A moment bootstrap for the t–J model on the cubic lattice of linked octahedra at n = 2/3

Spin-½ electrons move on an infinite three-dimensional lattice with sites A, B, C, D, E and F in each cell, and the operators c are projected so that no site is doubly occupied. Each cell's bonds, with the far end's cell offset in brackets, are of two types:
  α: A–B, A–C, A–E, A–F, B–C, B–D, B–F, C–D, C–E, D–E, D–F, E–F
  β: A–D(1,0,0), B–E(0,1,0), C–F(0,0,1)
Each site has five bonds.

  H = Σ_bonds [−t T_ij + J(S_i·S_j − (1/4) n_i n_j)],

with T_ij = Σ_σ (c†_iσ c_jσ + h.c.), n_i = n_i↑ + n_i↓ and S_i the spin at i. Here t = 1 and J = 0.4. There are n = 2/3 electrons per site, or 4 per cell, and e is the ground-state energy per site. Which families of operators raise the lower bound on e most?

Bounds on e are rounded outwards (lower ones down, upper ones up), and a tiny safety margin can shift even round values. Gaps and percentages come from the rounded bounds.

For any operators O_a, the matrix ⟨O_a† O_b⟩ is positive semidefinite. The expectation values (moments) of a ground state averaged over the symmetries of H obey this. So the least energy of all symmetric moments that do, and that have the given density, is a lower bound, which a sum of squares certifies. Sites are named by position, so B100 is site B of cell (1,0,0). The equation of motion
  [c↑(A000), H] = −[c↑(B000) + c↑(C000) + c↑(E000) + c↑(F000) + c↑(D100)] − 0.1 [n(B000) + n(C000) + n(E000) + n(F000) + n(D100)] c↑(A000) + 0.2([S(B000) + S(C000) + S(E000) + S(F000) + S(D100)]·σ c(A000))↑ + 0.5 n(A000) [c↑(B000) + c↑(C000) + c↑(E000) + c↑(F000) + c↑(D100)] − (S(A000)·σ [c(B000) + c(C000) + c(E000) + c(F000) + c(D100)])↑
suggests which O to try, with σ the Pauli matrices.

Positive density matrices on single bonds, kept throughout, give e ≥ −2.0001. At that optimum the amplitudes g = ⟨c†_i↑ c_j↑⟩ around a site have Σg² = 5 × 0.167² ≈ 0.139, within Pauli's limit ⟨n↑⟩(1 − ⟨n↑⟩) = 0.333 × 0.667 ≈ 0.222. Operators are taken from windows: those of radius 0 to 3, counted in bonds, around the site A000 hold 1, 6, 15 and 37 sites. Taking as O every c_i and c†_i in the largest window gives −1.6235. That optimum has Σg² = 4 × 0.1078² + 0.1667² ≈ 0.074. The site is empty, spin up or spin down with probabilities 0.333, 0.3335 and 0.3335, and Cauchy–Schwarz limits Σg² to 0.333 × 0.3335 ≈ 0.111. With windows of radius 0, 1, 2 and 3 this bound is −2.0001, −1.7142, −1.6376 and −1.6235.

Upper bounds come from trial states. Uncorrelated sites, filled at random, have energy −1/9. A Fermi sea with one fixed spin direction on each site (a net spin of 0.33 per site) gives e ≤ −0.7616. Separate rods holding 13/15 of the bonds, in matrix-product states of bond dimension 120, give e ≤ −0.9717. A gap is the distance from a lower bound to −0.9717, relative to the energy −1/9 + 0.9717 ≈ 0.8606 gained over the uncorrelated sites.

Each round now tries every remaining family and keeps the best. One-site operators fill the window of radius 3, and the others that of radius 2, which has 25 bonds. Here a pair i, j is a bond; a triple i, j, k is any three connected sites; l is two bonds from i; ñ_i = n_i − 2/3. Adjoints and all spin components are included. The 5-site ρ is the density matrix of the sites A000 B000 C000 D000 F001. A ground state also has ⟨[H, O]⟩ = 0, which is tried for number-conserving O of low degree whose equation needs no new moments. Trials above a size limit were skipped. Each entry is the rise of the rounded lower bound, in percent of the distance 0.6518 from −1.6235 to the upper bound, and 0 stands for anything under 0.05.
family | new moments at first | round 1 | round 2 | round 3 | round 4
{n_i, S_i, c†_i c_j} | 256 | 30.4 | 0.1 | 0.7 | not tried
c_i c_j | 53 | 0 | 0.7 | 0 | 0
ñ_i c_j | 176 | 18.1 | 1.7 | 1.6 | kept
S_i c_j | 257 | 65.9 | kept | kept | kept
ñ_i ñ_j c_k | 1129 | 10.0 | not tried | not tried | not tried
c†_i c_l | 131 | 0 | 0 | 0 | 0
S_i c_l | 344 | 8.8 | 3.6 | kept | kept
5-site ρ | 269 | 54.1 | 1.2 | 1.2 | 0.4
⟨[H, O]⟩ = 0 | 0 | no equations | no equations | no equations | 0
Once S_i c_j is in, the gain from c_i c_j grows from 0% to 0.7%. Once S_i c_l is in, the gain from {n_i, S_i, c†_i c_j} grows from 0.1% to 0.7%. Most of what 5-site ρ offered in round 1 is also supplied by S_i c_j. Most of what {n_i, S_i, c†_i c_j} offered in round 1 is also supplied by S_i c_j.

In the ladder each row adds to those above it. The last columns are some uncertified means at one optimum. Sums and limits use their unrounded values.
added | moments | largest matrix | seconds for this solve alone | lower bound | gap | T_ij on α | S_i·S_j on α | n_i n_j on α | T_ij on β | S_i·S_j on β | Σg² | its Cauchy–Schwarz limit
bonds only | 7 | 2 | <0.1 | −2.0001 | 119% | 0.667 | −0.250 | 0.333 | 0.667 | −0.250 | 0.139 | 0.111
c_i | 39 | 37 | <0.1 | −1.6235 | 76% | 0.431 | −0.338 | 0.451 | 0.667 | −0.250 | 0.074 | 0.111
S_i c_j | 296 | 87 | 0.6 | −1.1937 | 26% | 0.361 | −0.113 | 0.443 | 0.513 | −0.089 | 0.049 | 0.111
S_i c_l | 936 | 145 | 5 | −1.1703 | 23% | 0.346 | −0.114 | 0.471 | 0.519 | −0.078 | 0.047 | 0.111
ñ_i c_j | 1408 | 195 | 10 | −1.1598 | 22% | 0.348 | −0.114 | 0.420 | 0.506 | −0.087 | 0.046 | 0.111
5-site ρ | 1594 | 195 | 12 | −1.1574 | 22% | 0.347 | −0.112 | 0.419 | 0.505 | −0.093 | 0.046 | 0.111
A spin with five neighbours has Σ_j S_i·S_j ≥ −1.75. In the row 'c_i', a site holds a spin with probability 0.667, which allows −1.167, yet the sum is −1.603. The later rows respect this to 0.01.

From the bound −1.1574 after round 4, leaving out c_i costs 0.0756; S_i c_j costs 0.0733; S_i c_l costs 0.0153; ñ_i c_j costs 0.0048; 5-site ρ costs 0.0024.

The gap 0.1857 of the best bound splits among the terms of H by the difference of their uncertified means:
term | coefficient per site | mean in the bound | in the best trial state | part of the gap
S_i·S_j on α bonds | 0.8 | −0.1125 | −0.1283 | −0.0126
T_ij on β bonds | −0.5 | 0.5054 | 0.1451 | 0.1802
S_i·S_j on β bonds | 0.2 | −0.0926 | −0.0062 | 0.0173
Three smaller terms, not listed, make up 0.0008.

Result: −1.1574 ≤ e ≤ −0.9717, a gap of 22%. The best mean-field energy found, −0.7616, is too high by 0.2101 to 0.3958.